Young-diagram inequalities for an SU(3) strip with three sites and three triangles per cell

For each n ∈ ℤ, the sites aₙ, bₙ and cₙ have three states (colours), P swaps two sites, and

H = Σₙ [4 [P(aₙ, bₙ) + P(bₙ, cₙ) + P(cₙ, aₙ₊₁)] + P(aₙ, cₙ) + P(aₙ, aₙ₊₁) + P(cₙ, cₙ₊₁)].

Bound the ground-state energy per cell, e, in exact rationals.

Bounds and percentage ranges are rounded outwards (lower ends down, upper ends up). The gap and percentages come from the printed bounds.

Averaged over n, let x = ⟨P(aₙ, bₙ) + P(bₙ, cₙ)⟩/2, y = ⟨P(aₙ, cₙ)⟩, z = ⟨P(aₙ, aₙ₊₁) + P(cₙ, cₙ₊₁)⟩/2 and u = ⟨P(cₙ, aₙ₊₁)⟩, so that e = 8x + y + 2z + 4u. A block here is two groups of sites, with one coupling inside each and one between them. The sum P(A) of all swaps in a group equals Σ(column − row) over the boxes of its Young diagram, which has at most three rows and is written by row lengths. The swaps across are P(A; B) = P(A ∪ B) − P(A) − P(B), and α⊗β → γ gives the diagrams of A, B and A ∪ B. A block's lowest level, averaged over its images under the lattice's symmetries, is a linear inequality on the means, and a linear program combines these.

Single bonds give x ≥ −1, y ≥ −1, z ≥ −1 and u ≥ −1, so e ≥ −8 − 1 − 2 − 4 = −15. Such blocks of three gain nothing in x, y, z and u alone.

Blocks of up to four sites:
- 2P(a₁, c₁; b₁) − P(a₁, c₁) is least for [11]⊗[1] → [111], at 2(−3 + 1) − (−1) = −3, tied with [2]⊗[1] → [21], so 4x − y ≥ −3.
- P(a₁, b₁, a₂; c₁) is least for [21]⊗[1] → [211], at −2 − 0 = −2, so x + y + u ≥ −2 (the last optimum had −3).
- P(a₁, c₁; b₁, a₂) is least for [11]⊗[2] → [211], at −2 + 1 − 1 = −2, tied with [2]⊗[11] → [211] and [2]⊗[2] → [22], so 2x + z + u ≥ −2 (was −4).
Then e = (3/5)(4x − y) + (8/5)(x + y + u) + 2(2x + z + u) + (2/5)u ≥ −9/5 − 16/5 − 4 − 2/5 = −47/5 = −9.4. An optimal point is x = −4/5, y = −1/5, z = 3/5, u = −1. Such blocks of five or six gain nothing in x, y, z and u alone.

Bring in the uncoupled p = ⟨P(bₙ, aₙ₊₁) + P(cₙ, bₙ₊₁)⟩/2, which must cancel in the end:
- P(a₁, b₁, c₁, a₂) is least in [211], at −1 − 2 + 1 = −2, so 2x + y + z + u + p ≥ −2.
- 2P(b₁, a₂; c₁) − P(b₁, a₂) is least for [11]⊗[1] → [111], at 2(−3 + 1) − (−1) = −3, tied with [2]⊗[1] → [21], so 2x + 2u − p ≥ −3.
Then e = (1/2)(4x − y) + (1/2)(2x + y + z + u + p) + (x + y + u) + (3/2)(2x + z + u) + (1/2)(2x + 2u − p) ≥ −3/2 − 1 − 2 − 3 − 3/2 = −9. An optimal point is x = −1, y = −1, z = 0, u = 0, p = 1.

All two-group blocks of up to six among seven consecutive sites (ordered a₁, b₁, c₁, a₂, …), with 12 unknowns, stay at −9. The uncoupled p was picked with hindsight, by trying subsets of the means in this program's certificate.

From above, take products of antisymmetrized blocks. A swap is −1 inside one, and between blocks its mean is the chance of equal colours. Periods of 1, 2, 3 and 4 cells were searched.
- Single sites, repeated every three cells: give colour 1 to a₁, c₂, b₃, colour 2 to b₁, a₂, c₃ and colour 3 to c₁, b₂, a₃. Then x = 0, y = 0, z = 0 and u = 0, so e ≤ 0.
- Pairs, repeated every two cells: antisymmetrize a₁b₁ in colours {1, 2}, c₁a₂ in colours {1, 3} and b₂c₂ in colours {2, 3}. Then x = (−2×1 + 2×1/4)/4 = −3/8, y = 1/4, z = 1/4 and u = (−1 + 1/4)/2 = −3/8, so e ≤ −15/4 = −3.75.
- Up to three sites, repeated every cell: antisymmetrize a₁b₁c₁ in a singlet. Then x = −1, y = −1, z = 1/3 and u = 1/3, so e ≤ −7.

Numerically, weighted clusters of 9 sites certify e ≥ −7.863 (1 s for the best cluster tried), and a matrix-product state of bond dimension 32 certifies e ≤ −7.800 (2 s). The gap between the rational bounds −9 and −7 is 2.00, about 16% of the best upper bound's depth below the infinite-temperature energy of 5. By the numerical bounds, the rational lower bound's own error is 56 to 60% of that gap.

The matrix-product state has x = −0.883, y = −0.771, z = 0.467, u = −0.225 and p = 0.482 (uncertified). Its excess over −9 is the sum of each inequality's slack times its multiplier:

inequality | slack | multiplier | product
4x − y ≥ −3 | 0.239 | 1/2 | 0.120
2x + y + z + u + p ≥ −2 | 0.187 | 1/2 | 0.094
x + y + u ≥ −2 | 0.121 | 1 | 0.121
2x + z + u ≥ −2 | 0.476 | 3/2 | 0.714
2x + 2u − p ≥ −3 | 0.302 | 1/2 | 0.151

These products, from the rounded means, add up to 1.200.

With coupling J on the x and u bonds, e = 2Jx + y + 2z + Ju. Keep to coupled pairs. Other blocks then matter too:
- P(a₁, c₂; c₁, a₂) is least for [11]⊗[2] → [211], at −2 + 1 − 1 = −2, tied with [2]⊗[11] → [211] and [2]⊗[2] → [22], so y + z ≥ −1.
- P(c₁, a₃; a₂, c₂) is least for [11]⊗[2] → [211], at −2 + 1 − 1 = −2, tied with [2]⊗[11] → [211] and [2]⊗[2] → [22], so z + u ≥ −1.
- P(a₁, b₂, a₃; a₂) is least for [21]⊗[1] → [211], at −2 − 0 = −2, so x + 2z ≥ −2.
- P(a₁, b₂, c₂, a₃; a₂) is least for [22]⊗[1] → [221], at −2 − 0 = −2, tied with [31]⊗[1] → [311], so x + y + 2z ≥ −2.
- P(a₁, c₁, b₂, c₂, a₃; a₂) is least for [32]⊗[1] → [321], at 0 − 2 = −2, tied with [41]⊗[1] → [411], so x + y + 2z + u ≥ −2.

J | optimal x, y, z, u | e ≥
0 to 1/2 | 0, 0, −1, 0 | −2
1/2 to 10/3 | −1, −1, 0, 0 | −1 − 2J
10/3 to 8 | −4/5, −1/5, 3/5, −1 | 1 − (13/5)J